Thermal correlation of the spin-½ Kitaev–Heisenberg model on the hyperhoneycomb lattice at T = 25

The infinite hyperhoneycomb lattice has sites A, B, C and D in each cell (x,y,z). With a bare letter meaning cell 0, the bonds of type 1 are the translates of A–B and C–D; those of type 2 are the translates of A–B(0,−1,0) and C–D(−1,0,0); those of type 3 are the translates of A–D(0,0,−1) and B–C. Each site has Pauli matrices X, Y, Z, and H is the sum of 5 XᵢXⱼ + YᵢYⱼ + ZᵢZⱼ over bonds of type 1, XᵢXⱼ + 5 YᵢYⱼ + ZᵢZⱼ over bonds of type 2 and XᵢXⱼ + YᵢYⱼ + 5 ZᵢZⱼ over bonds of type 3. Bound ⟨X₁X₂⟩, where spin 1 is on A and spin 2 is on B, in any equilibrium state at temperature T = 25 that has all of H's symmetries.

Bounds are rounded outwards (lower ones down, upper ones up), unless marked "about". Gaps come from the printed numbers.

In equilibrium no local operator a can lower the free energy, which gives the energy–entropy balance ⟨a†[H,a]⟩/T ≥ ⟨a†a⟩ ln(⟨a†a⟩/⟨aa†⟩). The right side is convex, and so at least its tangent (1 + t)⟨a†a⟩ − c⟨aa†⟩ whenever c ≥ eᵗ.

Number the nearby sites 3 = B(0,−1,0), 4 = D(0,0,−1), 5 = A(0,1,0), 6 = C. Then [H, X₁] = −2iZ₁Y₂ + 2iY₁Z₂ − 10iZ₁Y₃ + 2iY₁Z₃ − 2iZ₁Y₄ + 10iY₁Z₄ and [H, Z₁] = −10iY₁X₂ + 2iX₁Y₂ − 2iY₁X₃ + 10iX₁Y₃ − 2iY₁X₄ + 2iX₁Y₄, and so on. Symmetry, with complex conjugation, reduces the averages needed below to m₁ = ⟨X₁X₂⟩, m₂ = ⟨Y₁Y₂⟩, m₃ = ⟨Z₁Z₂⟩, m₄ = ⟨X₁X₄⟩, m₅ = ⟨Z₁Z₄⟩, m₆ = ⟨X₂X₃⟩, m₇ = ⟨Y₂Y₄⟩, m₈ = ⟨Z₂Z₃⟩, m₉ = ⟨Z₂Z₄⟩ and m₁₀ = ⟨X₂X₄⟩. Each inequality is scaled to whole numbers.

For a lower bound:
a = Z₂ − iX₁Y₂ − iY₁X₂ + Z₁ has ⟨a†a⟩ = 4 − 4m₁ + 4m₂ + 4m₃, ⟨aa†⟩ = 4 + 4m₁ − 4m₂ + 4m₃ and ⟨a†[H,a]⟩ = 32 − 72m₁ + 24m₂ + 24m₃ − 16m₄ − 40m₅ − 32m₆ − 8m₇ − 8m₈ − 40m₉ + 8m₁₀, and with t = 1, c = 11/4 gives 107 + 403m₁ − 451m₂ + 99m₃ − 16m₄ − 40m₅ − 32m₆ − 8m₇ − 8m₈ − 40m₉ + 8m₁₀ ≥ 0.
a = −iY₂ + X₁Z₂ + iY₁ − Z₁X₂ has ⟨a†a⟩ = 4 − 4m₁ − 4m₂ − 4m₃, ⟨aa†⟩ = 4 + 4m₁ − 4m₂ + 4m₃ and ⟨a†[H,a]⟩ = 48 − 88m₁ − 56m₂ − 56m₃ − 16m₄ − 40m₅ + 48m₆ + 8m₇ + 8m₈ + 40m₉ + 8m₁₀, and with t = 3/2, c = 9/2 gives 62 + 153m₁ − 64m₂ + 161m₃ − 4m₄ − 10m₅ + 12m₆ + 2m₇ + 2m₈ + 10m₉ + 2m₁₀ ≥ 0.
a = Z₂ − iX₁Y₂ + iY₁X₂ − Z₁ has ⟨a†a⟩ = 4 − 4m₁ − 4m₂ − 4m₃, ⟨aa†⟩ = 4 + 4m₁ + 4m₂ − 4m₃ and ⟨a†[H,a]⟩ = 48 − 88m₁ − 56m₂ − 56m₃ − 16m₄ − 40m₅ + 48m₆ + 8m₇ + 8m₈ + 40m₉ + 8m₁₀, and with t = 3/2, c = 9/2 gives 62 + 153m₁ + 161m₂ − 64m₃ − 4m₄ − 10m₅ + 12m₆ + 2m₇ + 2m₈ + 10m₉ + 2m₁₀ ≥ 0.
Added with weights 5, 3, 15, these make 1651 + 4769m₁ − 32m₂ + 18m₃ − 152m₄ − 380m₅ + 56m₆ − 4m₇ − 4m₈ − 20m₉ + 76m₁₀ ≥ 0. As no m exceeds 1 in size, m₁ ≥ −2393/4769, about −0.502.

For an upper bound:
a = Z₂ + iX₁Y₂ + iY₁X₂ + Z₁ has ⟨a†a⟩ = 4 + 4m₁ − 4m₂ + 4m₃, ⟨aa†⟩ = 4 − 4m₁ + 4m₂ + 4m₃ and ⟨a†[H,a]⟩ = −32 − 72m₁ + 24m₂ − 40m₃ − 16m₄ − 40m₅ + 32m₆ + 8m₇ − 8m₈ − 40m₉ − 8m₁₀, and with t = 1/8, c = 17/15 gives −187 − 1787m₁ + 1499m₂ − 235m₃ − 96m₄ − 240m₅ + 192m₆ + 48m₇ − 48m₈ − 240m₉ − 48m₁₀ ≥ 0.
a = Z₂ + iX₁Y₂ − iY₁X₂ − Z₁ has ⟨a†a⟩ = 4 + 4m₁ + 4m₂ − 4m₃, ⟨aa†⟩ = 4 − 4m₁ − 4m₂ − 4m₃ and ⟨a†[H,a]⟩ = −48 − 88m₁ − 56m₂ + 40m₃ − 16m₄ − 40m₅ − 48m₆ − 8m₇ + 8m₈ + 40m₉ − 8m₁₀, and with t = 1/4, c = 9/7 gives −311 − 2391m₁ − 2167m₂ + 255m₃ − 112m₄ − 280m₅ − 336m₆ − 56m₇ + 56m₈ + 280m₉ − 56m₁₀ ≥ 0.
The positive operator (1 + Z₂Z₄)(1 + Z₁Z₄) gives 1 + m₃ + m₅ + m₉ ≥ 0.
The positive operator (1 + X₂X₄)(1 + X₁X₄) gives 1 + m₁ + m₄ + m₁₀ ≥ 0.
Added with weights 10, 7, 441, 825, these make −2781 − 33782m₁ − 179m₂ − 124m₃ − 919m₄ − 3919m₅ − 432m₆ + 88m₇ − 88m₈ + m₉ − 47m₁₀ ≥ 0. As no m exceeds 1 in size, m₁ ≤ 1508/16891, about 0.089.

Imposing this for every a on k connected sites, at 12 equally spaced t up to ±0.6875, with stationarity and positive density matrices on k + 1 sites, is a semidefinite program. Gaps are relative to the size of a 14-site cluster's uncertified −0.19.
k | shapes of k sites | unknown averages | m₁ ≥ | m₁ ≤ | gap | time
1 | 1 | 5 | −1.000 | 0.403 | 738% | 0.1 s
2 | 2 | 10 | −0.337 | −0.105 | 122% | 0.3 s
3 | 2 | 114 | −0.258 | −0.130 | 67% | 3 s

At k = 3, the range is [−0.708, 0.708] without the balance inequalities, [−0.548, −0.124] with only the negative t, [−0.258, −0.113] with only the positive t, and [−0.263, −0.128] with four t up to ±0.5625. Leaving out stationarity changes neither end by as much as 0.001. At other temperatures, with the t spaced to suit, it is [−0.055, −0.045] at T = 100, [−0.117, −0.082] at T = 50, [−0.512, −0.162] at T = 25/2 and [−0.659, −0.157] at T = 25/4.